Anharmonic zero-point energy of S₃

In dimensionless normal coordinates q ∈ ℝ³, without rotational and Coriolis terms, model S₃ by H = Σωᵢ(pᵢ² + qᵢ²)/2 + V₃ + V₄ + 0.006Σqᵢ⁶, with pᵢ = −i∂ᵢ. In cm⁻¹, ω₁ = 686 (S–S stretch), ω₂ = 596 (S–S stretch) and ω₃ = 264 (bend), and

V₃ = −74q₁²q₂ − 16q₂³ − 12q₂²q₃ − 2.5q₃³,
V₄ = 1.4q₁⁴ + 6.4q₁²q₂² − 2.3q₁²q₃² + 0.47q₂⁴ − 0.94q₂²q₃² + 0.077q₃⁴.

These are the leading terms, rounded, of a fit to B3LYP/def2-TZVPP gradients, and the sextic wall is added by hand. Bound the lowest eigenvalue E. All claims are about this model, not about experiment.

Bounds, including any figure marked "at least", are rounded outwards (lower ones down, upper ones up), and the threshold for t is rounded up. Widths and percentages come from the printed numbers.

The wall is needed. Without it, the potential along q = t(0, 1, 1) is 430t² − 30.5t³ − 0.393t⁴, negative beyond t = 12.2, so a wave packet moved out there has arbitrarily low energy.

The harmonic ground state has energy 773, plus ¾(1.4 + 0.47 + 0.077) + ¼(6.4 − 2.3 − 0.94) = 2.25025 from V₄ and 0.03375 from the wall. So E ≤ 775.284. At second order, V₃'s mean slopes lower this by 61²/1192 + 9.75²/528 = 3.302, and its three-quantum states by 0.834 (0.696 from q₁²q₂). The result, 771.148, is no bound.

For polynomials Wᵢ(q), ‖(∂ᵢ + Wᵢ)ψ‖² ≥ 0 says that pᵢ² ≥ ∂ᵢWᵢ − Wᵢ². So E ≥ L if the potential plus Σωᵢ(∂ᵢWᵢ − Wᵢ²)/2 − L is a sum of squares. A semidefinite program finds W and Gram matrices of sizes 13 and 7, which are then made exact and checked. The slack is the distance from L to the best upper bound, 771.185, relative to the 4.10 by which the harmonic state lies above that.

terms in Wᵢ | coefficients | L | slack | time
linear | 7 | 561.3 | 5120% | 100 ms
linear, and qᵢ², qᵢ³ | 12 | 702.2 | 1680% | 100 ms
any quadratic (without qᵢ³) | 17 | 757.5 | 334% | 100 ms
cubic in qᵢ and one other mode | 30 | 770.69 | 12% | 90 ms
any cubic | 33 | 770.69 | 12% | 100 ms

Ritz's method gives E ≤ 772.01 with up to 2 quanta (10 states), 771.187 with up to 4 quanta (35 states) and 771.185 with up to 6 quanta (84 states). Up to 14 quanta change none of these digits.

The last certificate's largest terms are

W₁ ≈ q₁ − 0.077q₁q₂ + 0.005q₁q₃ + 0.002q₁q₂² − 0.001q₁q₃²
W₂ ≈ 0.999q₂ − 0.072 − 0.034q₁² − 0.027q₂² − 0.012q₂q₃
W₃ ≈ 0.998q₃ − 0.02q₂² − 0.016 − 0.014q₁² − 0.01q₃²

To first order, −74q₁²q₂ calls for 2·(−74)/1968 = −0.075 as the coefficient of q₁q₂ in W₁; the optimum has −0.077. The dual program is a relaxation: it minimizes the energy over moments of q that obey just these inequalities. The next table gives the fall in L when one Wᵢ alone is kept linear, and uncertified moments for linear W / cubic W / the best Ritz state.

mode | loss | ⟨q⟩ | ⟨q²⟩ | ⟨q⁴⟩
1 (686) | 39 | 0 | 0.699 / 0.504 / 0.504 | 34.47 / 0.57 / 0.76
2 (596) | 42 | 0.037 / 0.103 / 0.102 | 0.665 / 0.515 / 0.514 | 32.20 / 0.67 / 0.80
3 (264) | 3.7 | 0.046 / 0.038 / 0.038 | 0.894 / 0.505 / 0.505 | 60.76 / 0.77 / 0.76

Of the first row's slack, the second row (one-mode terms) removes 67%, and the fourth (those and pairs of modes) 99.76%. For this model of S₃, 770.69 ≤ E ≤ 771.185, a width of 0.064% of E. The harmonic value 773 is too high by at least 1.8, and the second-order one is not excluded. With the wall raised from 0.006, the same methods give [770.97, 771.26] (width 0.29) at 0.018 and [771.26, 771.51] (width 0.25) at 0.06.

Gaps and ratios use the printed bounds unless stated. Intermediate decimals and uncertified values are each rounded from full precision, but the second-order result uses the printed terms. The final lower bound is the row 'any cubic', and needs its whole certificate, not just the terms printed.